Temple's bound with a proved gap for a 13-site piece of the square lattice in the Hubbard model

The sites, with one orbital each, lie on a square grid:

 1   2
 3   4   5   6
     7       8   9
    10  11  12  13

The 15 nearest-neighbour bonds are 1–2, 3–4–5–6, 8–9, 10–11–12–13, 1–3, 2–4, 4–7, 6–8, 7–10, 8–12 and 9–13. The Hamiltonian is H = −Σ tᵢⱼhᵢⱼ + U Σ nᵢ↑nᵢ↓, where hᵢⱼ = Σσ (c†ᵢσ cⱼσ + h.c.) hops along a bond. The hopping tᵢⱼ is 0.3 on the diagonals 1–4, 2–3, 2–5, 3–7, 5–7, 5–8, 6–9, 7–11, 8–11, 8–13 and 9–12, and 1 on the other bonds, with U = 2.

With five electrons and total spin 1/2, this finite lattice model has 13,013 multiplets, with energies E₀ ≤ E₁ ≤ …. We bound E₀ from both sides, using only products of the Hamiltonian with vectors.

Bounds are rounded outwards: lower ones (including Temple's ρ) down, and upper ones (the mean energies) up. Differences and percentages come from the printed numbers.

Temple's inequality says that a state with mean energy m and variance σ² gives E₀ ≥ m − σ²/(ρ − m), provided that m < ρ ≤ E₁. It follows from ⟨(H − E₀)(H − ρ)⟩ ≥ 0. A Ritz value for E₁ is an upper bound, so it can't serve as ρ. But the repulsion is positive, so no level Eⱼ falls as U grows, and at U = 0 all are known. The one-electron levels are −2.9462, −2.5756, −1.5504, −1.1719, −0.3239, 0.0158, 0.2704, 0.6799, 0.9797, 1.2904, 1.4690, 1.8842 and 1.9786. Listing their occupations from the lowest up, the free doublets begin:

level | occupations | energy
E₀ | 221 | −12.5940
E₁ | 2201 | −12.2155
E₂ | 212 | −11.5688
E₃ | 22001 | −11.3675
E₄ | 122 | −11.1982
E₅–E₆ | 2111 | −11.1903

The free E₁ gives ρ = −12.216, but at U = 2 the best trial state has m = −11.863313, which is above it. So start from E₂ ≥ −11.569 and raise U in steps, with the start and the steps planned from the numerical low spectrum up to the final U. Eⱼ ≥ x means that at most j levels lie below x, so finding i of them in a window under x leaves at most j − i below the window, there and at all larger U. Residuals verify each value to 10⁻⁴ (0.1 s in all, without the planning).

U | known | eigenvalues found below that | conclusion
1.5 | E₂ ≥ −11.569 | −11.5797 | E₁ ≥ −11.580

So ρ = −11.580 is valid at U = 2. The trial states are Lanczos vectors grown from the free ground doublet, which has Σ⟨nᵢ↑nᵢ↓⟩ = 0.0204 + 0.0327 + 0.0300 + 0.0965 + 0.0152 + 0.0128 + 0.0299 + 0.0770 + 0.0362 + 0.0106 + 0.0251 + 0.0546 + 0.0237 = 0.4647, and so m ≈ −12.5940 + 2×0.4647. The tridiagonal matrix begins with −11.66, −3.86, −3.29, 1.09, −2.80 on its diagonal and 1.18, 2.33, 5.15, 4.73 beside it. Lehmann's bound is Temple's for the vector of the same Krylov space that makes it highest. Widths are shares of the 0.199 that m gains in all.

Lanczos steps | m ≥ E₀ | σ² | ρ − m | Temple | width | Lehmann | width
0 | −11.6648 | 1.40 | 0.0848 | −28.2 | 8309% | −28.2 | 8309%
1 | −11.840 | 0.117 | 0.260 | −12.29 | 226% | −12.26 | 211%
2 | −11.855 | 0.0494 | 0.275 | −12.04 | 93% | −11.98 | 63%
3 | −11.8604 | 0.0120 | 0.2804 | −11.904 | 22% | −11.892 | 16%
4 | −11.862 | 0.00546 | 0.282 | −11.882 | 10% | −11.874 | 6.0%
6 | −11.8631 | 0.000854 | 0.2831 | −11.8662 | 1.6% | −11.8649 | 0.90%
8 | −11.863296 | 0.000123 | 0.283296 | −11.86374 | 0.22% | −11.86355 | 0.13%
10 | −11.863313 | 0.000015 | 0.283313 | −11.863366 | 0.027% | −11.863346 | 0.017%

Taking E₀ ≈ −11.863313, after one step the upper bound is off by 0.023 and Temple's by 0.43. The inequality allows the admixed states to sit at ρ, 0.283 above E₀, while their typical excitation energy σ²/(m − E₀) is 0.117/0.023 ≈ 5.1. The numerical E₁ ≈ −11.416 in place of ρ would narrow Temple's last bracket by a factor of 1.58. Temple's last bound is −11.863366, and Lehmann's best gives −11.863346 ≤ E₀ ≤ −11.863313. This doublet is nondegenerate, with the next at least 0.283313 higher.